Bosons with density-assisted hopping on the breathing kagome lattice at filling 1

Each site of the infinite breathing kagome lattice (up and down triangles share corners) holds any number of bosons, n = b†b. A site has 2 up bonds and 2 down bonds.
H = −Σ_up K_ij − 2 Σ_down K_ij + Σ u_i, with K_ij = b_i†b_j + 0.1b_i†(n_i + n_j)b_j + h.c. and u = 5n(n − 1).
Bound e, the lowest energy per site at mean density ⟨n⟩ = 1.

Bounds and percentage ranges are rounded outwards (lower ends down, upper ends up). Gaps and other percentages come from the printed numbers.

Anderson's bound writes H as a sum of overlapping cluster Hamiltonians h, each at least its lowest level. Single bonds need no chemical potential here. Each h conserves N = Σ n, so small N can be diagonalized (levels at or near the minimum are rounded down, to certified floors). For the tail of large N, h is bounded by a sum of one-site floors, since K_ij ≤ κ_i + κ_j with κ = 0.9n + 0.2n².
An up bond has h = −K₁₂ + (1/6)(u₁ + u₂). On |1, 1⟩, |2, 0⟩ (symmetrized) it is [0, −2.2; −2.2, 5/3]. For N = 0…4 the lowest levels are 0, −1, −1.5193, −1.408, −0.683. For whole n the floor is (19/30)n² − (26/15)n ≥ n − 44/15 on each end, so h ≥ N − 88/15, which is at least −0.8667 from N = 5 on.
A down bond has 2 times the h of an up bond.
So e ≥ −1.5193 − 3.0386 ≥ −4.558.

For the star of bonds around a site, let h be 0.57u + 0.11n at the centre, plus the mean of 0.13u + 0.44n − K over its 2 up neighbours, plus the mean of 0.3u + 0.59n − 2K over its 2 down neighbours. For N = 0…8 the lowest levels are 0, −1.389, −2.111, −2.525, −2.726, −2.7429, −2.573, −2.214, −1.67, and none is below −0.942 from there to N = 11. For whole n the floor is 2.25n² − 5.44n ≥ n − 4.19 on the centre, 0.225n² − 0.555n ≥ n − 2.64 on each of 2 tips and 0.55n² − 1.355n ≥ n − 2.51 on each of 2 tips, so h ≥ N − 14.49, which is at least −2.49 from N = 12 on. The stars add up to H with u replaced by u + 1.14n, so e ≥ −1.14 − 2.7429 ≥ −3.883.

Trial states bound e from above. The best Gutzwiller product of one-site states that was found has probabilities P(0), P(1), … ≈ 0.240, 0.545, 0.192, 0.022, 0.001, <0.001, … with |⟨b⟩| = 0.94. From its unrounded amplitudes, on-site energy 2.6532 and hopping −6.1337 give e ≤ −3.480. Products of clusters of 2 sites, holding 1/6 of the up bonds and 1/3 of the down bonds, give −3.508. Those of 3 sites, holding all the down bonds, give −3.590.

In the table, a cluster's bonds first have equal weights within a class, each with its share of its ends. Then each u, n and bond gets its own weight. The chemical potential is optimized for every entry. Sectors up to the listed N are certified one by one, on symmetric states, which hold the lowest level by Perron–Frobenius. A double star is a bond and every bond that touches it. A star's rim is the bonds among its tips. 'With all neighbours' adds every adjacent site, and all bonds among them. Gaps from the reweighted bounds to −3.590 are relative to T = 6.09, the size of the hopping energy in the cluster product.
clusters | sites | N ≤ | states in the largest sector | e ≥ (equal) | e ≥ (reweighted) | gap | seconds
bonds | 2, 2 | 24 | 13 | −4.558 | −4.558 | 16% | 0.1
triangles | 3, 3 | 8 | 10 | −4.164 | −4.164 | 9.4% | 0.07
stars | 5 | 13 | 756 | −3.893 | −3.883 | 4.8% | 0.6
stars with their rims | 5 | 13 | 756 | −3.923 | −3.881 | 4.8% | 0.5
double stars | 7, 7 | 17 | 16597 | −3.817 | −3.797 | 3.4% | 11
bonds with all neighbours | 7, 7 | 17 | 16597 | −3.849 | −3.797 | 3.4% | 10

Once averaged over the lattice's symmetries, a state has the same ⟨n⟩, ⟨u⟩ and ⟨K⟩ throughout each class, and reweighting exploits that. The optimum of the equally weighted bonds with all neighbours has these uncertified averages:
part | averages | its best share of the class's u or K
α: 2 sites of degree 4 | ⟨n⟩ = 0.99, ⟨u⟩ = 2.28 | 0.03
β: 1 site of degree 2 | ⟨n⟩ = 0.97, ⟨u⟩ = 1.99 | <0.01
γ: 4 sites of degree 2 | ⟨n⟩ = 1.01, ⟨u⟩ = 2.26 | 0.01
1 up bond α–α | ⟨K⟩ = 1.85 | 0.03
2 up bonds α–β | ⟨K⟩ = 1.93 | 0.01
4 down bonds α–γ | ⟨K⟩ = 2.06 | 0.05
2 down bonds γ–γ | ⟨K⟩ = 2.10 | <0.01
δ: 2 sites of degree 4 | ⟨n⟩ = 1.00, ⟨u⟩ = 2.36 | 0.66
ε: 4 sites of degree 2 | ⟨n⟩ = 1.00, ⟨u⟩ = 2.19 | 0.13
ζ: 1 site of degree 2 | ⟨n⟩ = 1.01, ⟨u⟩ = 2.31 | 0.17
1 down bond δ–δ | ⟨K⟩ = 2.04 | 0.44
4 up bonds δ–ε | ⟨K⟩ = 1.99 | 0.96
2 down bonds δ–ζ | ⟨K⟩ = 2.07 | 0.51
2 up bonds ε–ε | ⟨K⟩ = 2.07 | <0.01
After reweighting, ⟨u⟩ = 2.32 to 2.34 on sites, ⟨K⟩ = 2.00 to 2.06 on up bonds and ⟨K⟩ = 2.07 on down bonds. Leaving the weights of n, of u or of the bonds unoptimized gives −3.798, −3.840 or −3.845. With all weights free, also making equivalent sites agree on every P(n) up to n = 4 adds nothing visible. Thus −3.797 ≤ e ≤ −3.590, and the Gutzwiller bound is too high by 1.8% to 5.3% of T.

With the hopping scaled by s, using reweighted stars with their rims:
s | e ≥ | Gutzwiller e ≤ | its largest |⟨b⟩|
1/4 | −0.215 | 0.000 | 0
1/2 | −1.074 | −0.711 | 0.81
3/4 | −2.390 | −2.002 | 0.91
5/4 | −5.452 | −5.051 | 0.96
As e is concave in s, the true hopping energy at s = 1 is at least (−5.452 + 3.59)/0.25 = −7.448 and at most (−3.59 + 1.074)/0.5 = −5.032.